Twelve bosons on Haldane's sphere at 2l = 13 with V₀ repulsion

N = 12 bosons share the 14 orbitals of one Landau level on a sphere, a finite shell with l = 13/2. That is one flux quantum above the value 2l = (4/3) N − 4 of Jain's ν = 3/4 state. With n_m the number of pairs of angular momentum 2l − m (m even), and Haldane's pseudopotentials V_m as coefficients,
H = n₀.
Bound the ground-state energy E.

Bounds are rounded outwards (lower ones down, upper ones up), and the certificate's constant down. Gaps come from the printed numbers.

The 7 numbers n_m ≥ 0 sum to 66. Spread evenly over the pair states they give 16.97, the mean energy of all 5,200,300 states. The occupations 20004000040002 of the L_z orbitals give E ≤ 9.04. An unrestricted condensate (80 ms) gives E ≤ 10.81. The best vector in 110,780 occupation states (6 s) gives E ≤ 5.20. Gaps to the best upper bound are given as shares of the 11.77 gained below that mean.

Minimizing ⟨H⟩ over mean n_m, under conditions that every state obeys, bounds E from below. The rank-k density multipole has the square G_k = 12 + 2 Σ R_k(m) n_m ≥ 0, where the 6j symbol in R_k(m) = 14(−1)^m{13/2 13/2 13−m; 13/2 13/2 k} makes it a polynomial in x = (13 − m)(14 − m)/97.5 − 1: R₁ = x, R₂ = (195 x² + 2 x − 65)/128.
The G_k with k ≤ 2 leave the bound at the trivial 0.
With G₁, …, G₃ alone, the minimum 1.63 has n₀ ≈ 1.635, n₂ ≈ 33.81, n₆ ≈ 6.65 and n₈ ≈ 23.90, where R₃ ≈ 0.421, −0.450, 0.455, 0.231 and G₁ = G₂ = G₃ = 0. Dually, with rounded multipliers, every V_m ≥ 0.1422 + 0.4677 R₁ + 0.4594 R₂ + 0.3656 R₃, and Σ R_k n_m ≥ −6, so E ≥ 66·0.1422 − 6·1.2927 ≥ 1.62.
With G₁, …, G₄ alone, the minimum 2.55 has n₀ ≈ 2.55, n₂ ≈ 30.67, n₆ ≈ 18.43, n₈ ≈ 9.88 and n₁₂ ≈ 4.47, where R₄ ≈ 0.234, −0.112, −0.128, −0.441, 0.795 and G₁ = G₂ = G₃ = G₄ = 0. Dually, again with rounded multipliers, every V_m ≥ 0.1598 + 0.4206 R₁ + 0.4838 R₂ + 0.3249 R₃ + 0.1044 R₄, so E ≥ 66·0.1598 − 6·1.3337 ≥ 2.54.
Each row gives the bound, and the multipole that its minimum violates most, both from unrounded n_m.
conditions | E ≥ | gap | worst multipole | time
G_k, k ≤ 2 | 0.00 | 44% | G₃ = −36 | <1 ms
G_k, k ≤ 3 | 1.63 | 30% | G₄ = −18 | <1 ms
G_k, k ≤ 4 | 2.55 | 23% | all ≥ 0 | <1 ms

A rounded certificate for the full linear program subtracts
0.21 G₁ + 0.242 G₂ + 0.162 G₃ + 0.052 G₄
from H, leaving the constant −7.9920 and pair energies ≥ 0.1586. So E ≥ 66·0.1586 − 7.9920 ≥ 2.47. The best trial state's excess of 2.73 over that sits, by unrounded values, in G₃ (33%), G₄ (21%), G₂ (20%), n₄ (16%) and G₁ (7%), with the other 3% in smaller terms. The unrounded certificate, which isn't printed, proves the stronger 2.55.

In all, 2.55 ≤ E ≤ 5.20, with the lower bound from the unrounded certificate.

The mean n_m at each optimum, and the structure factor from all the unrounded n_m (uncertified):
m | x | spread evenly | linear program | best trial
0 | 0.87 | 16.97 | 2.55 | 5.19
2 | 0.35 | 14.46 | 30.67 | 23.08
4 | −0.08 | 11.94 | 0 | 9.45
6 | −0.43 | 9.43 | 18.43 | 13.56
8 | −0.69 | 6.91 | 9.88 | 7.87
10 | −0.88 | 4.40 | 0 | 4.05
12 | −0.98 | 1.89 | 4.47 | 2.80
G_k/12 for k = 1, …, 12, linear program: 0, 0, 0, 0, 1.58, 4.43, 2.22, 1.60, 0.96, 1.54, 2.72, 1.56.
Best trial: 0.07, 0.19, 0.46, 0.91, 1.66, 2.70, 2.14, 1.72, 1.60, 1.83, 2.06, 1.76.

With the same H and other fluxes:
2l | E ≥ | E ≤
11 | 4.39 | 6.93
12 | 3.41 | 5.83
13 | 2.55 | 5.20
14 | 1.74 | 4.50
The cusp E(12) + E(14) − 2E(13) lies between −5.25 and 5.23, which leaves its sign open.